The vorticity at which a superconducting disc nucleates in a non-uniform field

The linearized Ginzburg–Landau operator H = (−i∇ − A)² acts on the continuum disc r < 1, with ∂ψ/∂r = 0 at r = 1. The field is B = 14 + 4r², so A_φ = 7r + r³. Which angular factor e^(imφ) has the lowest level E, and what is E?

Bounds are rounded outwards (lower ones down, upper ones up). Gaps come from the printed numbers.

The enclosed flux is Φ = 7r² + r⁴ quanta, and sector m has the potential (m − Φ)²/r². Since 0 ≤ Φ ≤ 8, any m < 0 or m > 8 has a higher potential everywhere than the nearer of those two, and can't be lowest. Put x = r² and write the radial function as r^|m| f(x). For f > 0 obeying the boundary conditions, a sector's lowest level lies within the range of Hf/f (Barta). When its numerator and denominator are expanded in x^j(1 − x)^(n − j), with n the larger degree, Hf/f is a weighted mean of the ratios of their coefficients. Numerical solutions suggest separating the sectors at 8.8.

m = 5: Hf = −4x f″ − 24f′ − (70 − 39x − 14x² − x³)f, with f′(1) = −(5/2)f(1).
  f = 45 − 147x + 235x² − 237x³ + 163x⁴ − 76x⁵ + 22x⁶ − 3x⁷, f′ = −147 + 470x − 711x² + 652x³ − 380x⁴ + 132x⁵ − 21x⁶,
  Hf/f = (378 − 1115x + 1199x² + 270x³ − 2310x⁴ + 2786x⁵ − 1451x⁶ + 167x⁷ + 115x⁸ − 20x⁹ − 3x¹⁰)/(45 − 147x + 235x² − 237x³ + 163x⁴ − 76x⁵ + 22x⁶ − 3x⁷).
The ratios are 378/45 ≈ 8.400, 2665/303 ≈ 8.795, 8174/937 ≈ 8.724, 15082/1751 ≈ 8.613, 18872/2186 ≈ 8.633, 16506/1903 ≈ 8.674, 10099/1170 ≈ 8.632, 4317/502 ≈ 8.600, 1232/144 ≈ 8.556, 204/25 ≈ 8.160, 16/2 ≈ 8.000, all below 8.8.

m = 0: Hf = −4x f″ − 4f′ + (49x + 14x² + x³)f, with f′(1) = 0.
  f = 10 − 23x + 20x² − 7x³ + x⁴, f′ = −23 + 40x − 21x² + 4x³,
  Hf/f = (92 + 170x − 735x² + 604x³ − 86x⁴ − 29x⁵ + 7x⁶ + x⁷)/(10 − 23x + 20x² − 7x³ + x⁴).
The ratios are 92/10 ≈ 9.20, 814/47 ≈ 17.32, 2217/92 ≈ 24.10, 2699/98 ≈ 27.54, 1600/63 ≈ 25.40, 469/26 ≈ 18.04, 96/7 ≈ 13.71, 24/1 ≈ 24.00, all above 8.8.

m = 1: Hf = −4x f″ − 8f′ − (14 − 47x − 14x² − x³)f, with f′(1) = −½f(1).
  f = 28 − 80x + 96x² − 55x³ + 13x⁴, f′ = −80 + 192x − 165x² + 52x³,
  Hf/f = (248 + 132x − 2072x² + 3150x³ − 1503x⁴ − 63x⁵ + 127x⁶ + 13x⁷)/(28 − 80x + 96x² − 55x³ + 13x⁴).
The ratios are 248/28 ≈ 8.86, 1868/116 ≈ 16.10, 3928/204 ≈ 19.25, 3450/205 ≈ 16.83, 1697/133 ≈ 12.76, 796/57 ≈ 13.96, 260/15 ≈ 17.33, 32/2 ≈ 16.00, all above 8.8.

m = 2: Hf = −4x f″ − 12f′ − (28 − 45x − 14x² − x³)f, with f′(1) = −f(1).
  f = 14 − 44x + 65x² − 54x³ + 25x⁴ − 5x⁵, f′ = −44 + 130x − 162x² + 100x³ − 25x⁴,
  Hf/f = (136 − 218x − 364x² + 1435x³ − 1564x⁴ + 574x⁵ + 71x⁶ − 45x⁷ − 5x⁸)/(14 − 44x + 65x² − 54x³ + 25x⁴ − 5x⁵).
The ratios are 136/14 ≈ 9.71, 870/68 ≈ 12.79, 1918/149 ≈ 12.87, 2289/196 ≈ 11.68, 2041/170 ≈ 12.01, 1374/99 ≈ 13.88, 529/38 ≈ 13.92, 116/9 ≈ 12.89, 20/1 ≈ 20.00, all above 8.8.

m = 3: Hf = −4x f″ − 16f′ − (42 − 43x − 14x² − x³)f, with f′(1) = −(3/2)f(1).
  f = 33 − 106x + 164x² − 151x³ + 86x⁴ − 28x⁵ + 4x⁶, f′ = −106 + 328x − 453x² + 344x³ − 140x⁴ + 24x⁵,
  Hf/f = (310 − 689x − 112x² + 2311x³ − 3435x⁴ + 2060x⁵ − 319x⁶ − 134x⁷ + 28x⁸ + 4x⁹)/(33 − 106x + 164x² − 151x³ + 86x⁴ − 28x⁵ + 4x⁶).
The ratios are 310/33 ≈ 9.39, 2101/191 ≈ 11.00, 5536/504 ≈ 10.98, 8275/801 ≈ 10.33, 8555/846 ≈ 10.11, 6460/615 ≈ 10.50, 3327/308 ≈ 10.80, 1100/103 ≈ 10.68, 228/21 ≈ 10.86, 24/2 ≈ 12.00, all above 8.8.

m = 4: Hf = −4x f″ − 20f′ − (56 − 41x − 14x² − x³)f, with f′(1) = −2f(1).
  f = 132 − 429x + 691x² − 708x³ + 500x⁴ − 241x⁵ + 72x⁶ − 10x⁷, f′ = −429 + 1382x − 2124x² + 2000x³ − 1205x⁴ + 432x⁵ − 70x⁶,
  Hf/f = (1188 − 3732x + 5035x² − 1895x³ − 4403x⁴ + 7495x⁵ − 4541x⁶ + 638x⁷ + 357x⁸ − 68x⁹ − 10x¹⁰)/(132 − 429x + 691x² − 708x³ + 500x⁴ − 241x⁵ + 72x⁶ − 10x⁷).
The ratios are 1188/132 ≈ 9.00, 8148/891 ≈ 9.14, 24907/2770 ≈ 8.99, 46593/5216 ≈ 8.93, 59304/6576 ≈ 9.02, 52386/5797 ≈ 9.04, 32262/3623 ≈ 8.90, 14071/1588 ≈ 8.86, 4223/468 ≈ 9.02, 760/84 ≈ 9.05, 64/7 ≈ 9.14, all above 8.8.

m = 6: Hf = −4x f″ − 28f′ − (84 − 37x − 14x² − x³)f, with f′(1) = −3f(1).
  f = 82 − 272x + 433x² − 420x³ + 258x⁴ − 93x⁵ + 15x⁶, f′ = −272 + 866x − 1260x² + 1032x³ − 465x⁴ + 90x⁵,
  Hf/f = (728 − 1830x + 72x² + 6295x³ − 10962x⁴ + 7591x⁵ − 1509x⁶ − 489x⁷ + 117x⁸ + 15x⁹)/(82 − 272x + 433x² − 420x³ + 258x⁴ − 93x⁵ + 15x⁶).
The ratios are 728/82 ≈ 8.88, 4722/466 ≈ 10.13, 11640/1209 ≈ 9.63, 16711/1883 ≈ 8.87, 17568/1931 ≈ 9.10, 13354/1344 ≈ 9.94, 6327/634 ≈ 9.98, 1815/196 ≈ 9.26, 352/36 ≈ 9.78, 28/3 ≈ 9.33, all above 8.8.

m = 7: Hf = −4x f″ − 32f′ − (98 − 35x − 14x² − x³)f, with f′(1) = −(7/2)f(1).
  f = 69 − 234x + 373x² − 355x³ + 210x⁴ − 72x⁵ + 11x⁶, f′ = −234 + 746x − 1065x² + 840x³ − 360x⁴ + 66x⁵,
  Hf/f = (726 − 1509x − 1178x² + 7678x³ − 10737x⁴ + 6377x⁵ − 1013x⁶ − 413x⁷ + 82x⁸ + 11x⁹)/(69 − 234x + 373x² − 355x³ + 210x⁴ − 72x⁵ + 11x⁶).
The ratios are 726/69 ≈ 10.52, 5025/387 ≈ 12.98, 12886/985 ≈ 13.08, 18164/1500 ≈ 12.11, 17565/1503 ≈ 11.69, 12478/1022 ≈ 12.21, 5935/470 ≈ 12.63, 1756/141 ≈ 12.45, 324/25 ≈ 12.96, 24/2 ≈ 12.00, all above 8.8.

m = 8: Hf = −4x f″ − 36f′ − (112 − 33x − 14x² − x³)f, with f′(1) = −4f(1).
  f = 43 − 145x + 218x² − 180x³ + 80x⁴ − 15x⁵, f′ = −145 + 436x − 540x² + 320x³ − 75x⁴,
  Hf/f = (404 + 219x − 4839x² + 10007x³ − 8093x⁴ + 2018x⁵ + 445x⁶ − 130x⁷ − 15x⁸)/(43 − 145x + 218x² − 180x³ + 80x⁴ − 15x⁵).
The ratios are 404/43 ≈ 9.40, 3451/199 ≈ 17.34, 8006/407 ≈ 19.67, 8196/491 ≈ 16.69, 5302/385 ≈ 13.77, 3225/198 ≈ 16.29, 1337/64 ≈ 20.89, 208/12 ≈ 17.33, 16/1 ≈ 16.00, all above 8.8.

So the ground state has m = 5. Polynomials fitted to flatten Hf/f about the numerical energies, checked exactly, for it and for m = 4, which lies about 0.527 higher:
degree | E ≥ | E ≤ | m = 4 level ≥ | ≤ | E's gap/splitting | seconds
3 | −11 | 18 | −8 | 17 | 55 | 0.01
4 | 4.4 | 11.4 | 5.5 | 11.5 | 13 | 0.02
6 | 8.39 | 8.55 | 8.93 | 9.07 | 0.30 | 0.02
8 | 8.4744 | 8.4757 | 9.0014 | 9.0025 | 0.0025 | 0.03
11 | 8.475046756 | 8.475046777 | 9.0019589354 | 9.0019589428 | 4.0e-8 | 0.04

The candidate sectors' lowest levels are about 14.413 (m = 0), 14.183 (m = 1), 12.790 (m = 2), 10.702 (m = 3), 9.002 (m = 4), 8.475 (m = 5), 9.534 (m = 6), 12.388 (m = 7) and 17.151 (m = 8). The commutator bound H ≥ B would claim 14, which is false here: it omits a boundary term.

The lowest sector as B is scaled:
factor | m | lower | upper
0.3 | 1 | 2.0387 | 2.0388
0.55 | 2 | 4.2318 | 4.2319
0.85 | 4 | 7.0378 | 7.0379
1 | 5 | 8.4750 | 8.4751
1.1 | 5 | 9.6056 | 9.6057